A one-dimensional mixture of three Bose gases and two Fermi gases with contact repulsion

Spinless particles fill an infinite line, with ħ = 1, total density 1 and pair potentials λc δ(x − x′). We bound the ground-state energy per particle, E, at λ = 0.05, 0.2, 1 and 10.

Species | Density | Mass | c with A | c with B | c with C | c with D | c with E
A (boson) | 0.2 | 1 | 4 | 1 | 2 | 0 | 0
B (boson) | 0.1 | 1 | 1 | 4 | 4 | 0 | 2
C (boson) | 0.3 | 1 | 2 | 4 | 4 | 1 | 4
D (fermion) | 0.3 | 1 | 0 | 0 | 1 | – | 1
E (fermion) | 0.1 | 1 | 0 | 2 | 4 | 1 | –

Bounds on E and e(γ) are rounded outwards (lower ones down, upper ones up). Gaps come from the printed numbers.

A Lieb–Liniger gas of density n, inverse mass μ and coupling g has the energy density μn³e(γ)/2, with γ = g/(μn). Here e rises from γ at weak coupling to π²/3, and is enclosed from its integral equation, at the unrounded γ. The lowest state of any symmetry is bosonic, so this is a lower bound for any set of species that share μ and g. Split H into such pieces, where the μ's of those that hold a species add to at most its 1/mass, and the g's of those that hold a pair to at most its λc. The pieces' energies add to a lower bound. Like fermions never meet, so their coupling counts as ∞.

λ | Piece | n | μ | g | γ | e(γ) ≥ | Energy
0.05 | ABC | 0.6 | 0.37 | 0.05 | 0.225 | 0.1831 | 0.00732
0.05 | BCE | 0.5 | 0.26 | 0.05 | 0.385 | 0.2928 | 0.00476
0.05 | CDE | 0.7 | 0.043 | 0.05 | 1.66 | 0.9262 | 0.00683
0.05 | AC | 0.5 | 0.327 | 0.05 | 0.306 | 0.2400 | 0.00491
0.05 | BE | 0.2 | 0.1 | 0.05 | 2.50 | 1.211 | 0.00048
0.05 | A | 0.2 | 0.303 | 0.1 | 1.65 | 0.9219 | 0.00112
0.05 | B | 0.1 | 0.27 | 0.05 | 1.85 | 0.9976 | 0.00013
0.05 | D | 0.3 | 0.957 | ∞ | ∞ | 3.289 | 0.04249
0.05 | E | 0.1 | 0.597 | ∞ | ∞ | 3.289 | 0.00098
So E ≥ 0.0690. Unused coupling: BC 0.1, CE 0.1.
0.2 | ABC | 0.6 | 0.33 | 0.2 | 1.01 | 0.6440 | 0.0230
0.2 | BCE | 0.5 | 0.52 | 0.4 | 1.54 | 0.8778 | 0.0285
0.2 | CDE | 0.7 | 0.15 | 0.2 | 1.90 | 1.016 | 0.0261
0.2 | A | 0.2 | 0.67 | 0.6 | 4.48 | 1.677 | 0.0045
0.2 | B | 0.1 | 0.15 | 0.2 | 13.3 | 2.501 | 0.0002
0.2 | D | 0.3 | 0.85 | ∞ | ∞ | 3.289 | 0.0377
0.2 | E | 0.1 | 0.33 | ∞ | ∞ | 3.289 | 0.0005
So E ≥ 0.120. Unused coupling: AC 0.2, BC 0.2, CE 0.2.
1 | ABC | 0.6 | 0.31 | 1 | 5.38 | 1.828 | 0.0612
1 | BCE | 0.5 | 0.19 | 1 | 10.5 | 2.346 | 0.0279
1 | CDE | 0.7 | 0.31 | 1 | 4.61 | 1.701 | 0.0904
1 | AC | 0.5 | 0.18 | 1 | 11.1 | 2.383 | 0.0268
1 | BE | 0.2 | 0.495 | 1 | 10.1 | 2.317 | 0.0046
1 | A | 0.2 | 0.51 | 2 | 19.6 | 2.714 | 0.0055
1 | B | 0.1 | 0.005 | 1 | 2000 | 3.283 | 8×10⁻⁶
1 | D | 0.3 | 0.69 | ∞ | ∞ | 3.289 | 0.0306
1 | E | 0.1 | 0.005 | ∞ | ∞ | 3.289 | 8×10⁻⁶
So E ≥ 0.247. Unused coupling: BC 2, CE 2.
10 | CDE | 0.7 | 1 | 10 | 14.3 | 2.543 | 0.4361
10 | AB | 0.3 | 1 | 10 | 33.3 | 2.929 | 0.0395
So E ≥ 0.475. Unused coupling: AA 30, AC 20, BB 30, BC 40, BE 20, CC 30, CE 30.

From above, a group of species shares one Lieb–Liniger wavefunction, with μ averaged over its particles and g over its pairs. Groups that overlap are independent, and add the mean field λc n n′ for each two of their species. Separate domains divide the line; n is then the density inside one, and its energy is weighted by its share.

λ | Group | Domain (share) | n | μ | g | γ | e(γ) ≤ | Energy
0.05 | A | 1 (1) | 0.2 | 1 | 0.2 | 1.00 | 0.6393 | 0.00256
0.05 | BC | 1 (1) | 0.4 | 1 | 0.2 | 0.500 | 0.3660 | 0.01171
0.05 | D | 1 (1) | 0.3 | 1 | ∞ | ∞ | 3.290 | 0.04442
0.05 | E | 1 (1) | 0.1 | 1 | ∞ | ∞ | 3.290 | 0.00165
Mean field adds 0.02000, so E ≤ 0.0804.
0.2 | A | 1 (1) | 0.2 | 1 | 0.8 | 4.00 | 1.58447 | 0.006338
0.2 | BC | 1 (1) | 0.4 | 1 | 0.8 | 2.00 | 1.05034 | 0.033611
0.2 | D | 1 (1) | 0.3 | 1 | ∞ | ∞ | 3.28987 | 0.044413
0.2 | E | 1 (1) | 0.1 | 1 | ∞ | ∞ | 3.28987 | 0.001645
Mean field adds 0.080000, so E ≤ 0.167.
1 | A | 1 (0.62) | 10/31 | 1 | 4 | 12.4 | 2.456 | 0.0256
1 | BE | 1 (0.62) | 10/31 | 1 | ∞ | ∞ | 3.290 | 0.0342
1 | D | 1 (0.62) | 15/31 | 1 | ∞ | ∞ | 3.290 | 0.1155
1 | C | 2 (0.38) | 15/19 | 1 | 4 | 5.07 | 1.780 | 0.1664
Mean field adds 0.0806, so E ≤ 0.423.
10 | AB | 1 (0.49) | 30/49 | 1 | 80/3 | 43.6 | 3.009 | 0.1692
10 | D | 1 (0.49) | 30/49 | 1 | ∞ | ∞ | 3.290 | 0.1850
10 | C | 2 (0.38) | 15/19 | 1 | 40 | 50.7 | 3.046 | 0.2848
10 | E | 3 (0.13) | 10/13 | 1 | ∞ | ∞ | 3.290 | 0.0973
So E ≤ 0.737.

Method | λ = 0.05 | λ = 0.2 | λ = 1 | λ = 10
E ≥, pieces of one species (0.04 s per λ) | 0.0554 | 0.070 | 0.092 | 0.103
E ≥, pieces of up to two species (0.1 s) | 0.0648 | 0.105 | 0.200 | 0.334
E ≥, pieces of up to three species (0.2 s) | 0.0690 | 0.120 | 0.247 | 0.475
E ≥, pieces of up to four species (0.2 s) | 0.0690 | 0.120 | 0.247 | 0.475
E ≥, pieces of up to five species (0.2 s) | 0.0690 | 0.120 | 0.247 | 0.475
E ≤, all independent | 0.0815 | 0.175 | 0.613 | 5.304
E ≤, one group | 1.6450 | 1.645 | 1.645 | 1.645
E ≤, all apart | 0.3146 | 0.552 | 1.043 | 1.552
E ≤, best grouping | 0.0804 | 0.167 | 0.423 | 0.737
best gap/upper bound | 14% | 28% | 42% | 36%